An electron in an orthorhombic nanocrystal with 10 facets

In nm, the crystal is cut out by x ≤ 4, y ≤ 4, z ≤ 3 and y + z ≤ 5, with their images under all sign changes. Bound the lowest eigenvalue λ of the continuum −∇² with hard walls, and the confinement energy 38.1λ/m meV for an effective mass of m = 0.067 electron masses.

Bounds are rounded outwards (lower ones down, upper ones up). Gaps, percentages and energies in meV come from the printed bounds.

facet | copies | corners | area | distance from (0, 0, 0) | copies×area/distance
x = 4 | 2 | (4, −4, −1), (4, −2, −3), (4, 2, −3), (4, 4, −1), (4, 4, 1), (4, 2, 3), (4, −2, 3), (4, −4, 1) | 40 | 4 | 20
y = 4 | 2 | (−4, 4, −1), (−4, 4, 1), (4, 4, 1), (4, 4, −1) | 16 | 4 | 8
z = 3 | 2 | (−4, −2, 3), (4, −2, 3), (4, 2, 3), (−4, 2, 3) | 32 | 3 | 64/3
y + z = 5 | 4 | (−4, 4, 1), (−4, 2, 3), (4, 2, 3), (4, 4, 1) | 16√2 | 5√2/2 | 128/5

The volume is 320/3 + 128/3 + 64 + 320/3 = 320, and a ball of that volume has a lower level (Faber–Krahn), so λ ≥ 0.5481. A trial state that is constant on scaled copies of the surface gives λ ≤ π²Σ(area/distance)/(3×volume) ≈ π²×74.933/(3×320.00), at most 0.7704.

The section at height z or −z has the area S = 64 for 0 ≤ z ≤ 1 and 80 − 16z for 1 ≤ z ≤ 3. By Faber–Krahn in the plane it costs at least V = (2.4048255…)²π/S, so the lowest level of −f″ + Vf is a lower bound. With each slab's least V, integrate −f″ + Vf = 0.571f downwards from f(3) = 0:

down to z | largest S | V ≥ | −f′/f
2.8 | 35.20 | 0.516 | 5.00
2.6 | 38.40 | 0.473 | 2.49
2.4 | 41.60 | 0.436 | 1.64
2.2 | 44.80 | 0.405 | 1.21
2 | 48.00 | 0.378 | 0.943
1.8 | 51.20 | 0.354 | 0.756
1.6 | 54.40 | 0.333 | 0.615
1.4 | 57.60 | 0.315 | 0.502
1.2 | 60.80 | 0.298 | 0.406
1 | 64.00 | 0.283 | 0.322
0.8 | 64.00 | 0.283 | 0.248
0.6 | 64.00 | 0.283 | 0.181
0.4 | 64.00 | 0.283 | 0.119
0.2 | 64.00 | 0.283 | 0.060
0 | 64.00 | 0.283 | 0.0021

With no node and f still growing at the middle, λ ≥ 0.571. Among states even under x → −x, y → −y and z → −z, Liu's Crouzeix–Raviart bound (8361 faces) puts the first two levels above 0.596 and 1.6. Given the second, Lehmann–Goerisch turns each Ritz upper bound into a lower one, here with polynomials on 73 tetrahedra:

degree | functions | lower | upper | gap/upper | time
2 | 98 | 0.6251 | 0.6340 | 1.4% | 30 ms
3 | 328 | 0.62835 | 0.62877 | 0.067% | 50 ms
4 | 776 | 0.628498 | 0.628570 | 0.011% | 0.1 s
6 | 2618 | 0.628528 | 0.628539 | 0.0018% | 0.5 s

With 0.628528 ≤ λ ≤ 0.628539, the energy is 357.416 to 357.423 meV, of which Faber–Krahn proves 87% and the slices 91%. The lowest level that is odd under x → −x lies in [1.09110, 1.09122], by the same method, so it is 263.03 to 263.12 meV higher. The lowest level that is odd under y → −y lies in [1.19683, 1.19716], by the same method, so it is 323.16 to 323.36 meV higher. The lowest level that is odd under z → −z lies in [1.51464, 1.51509], by the same method, so it is 503.88 to 504.15 meV higher.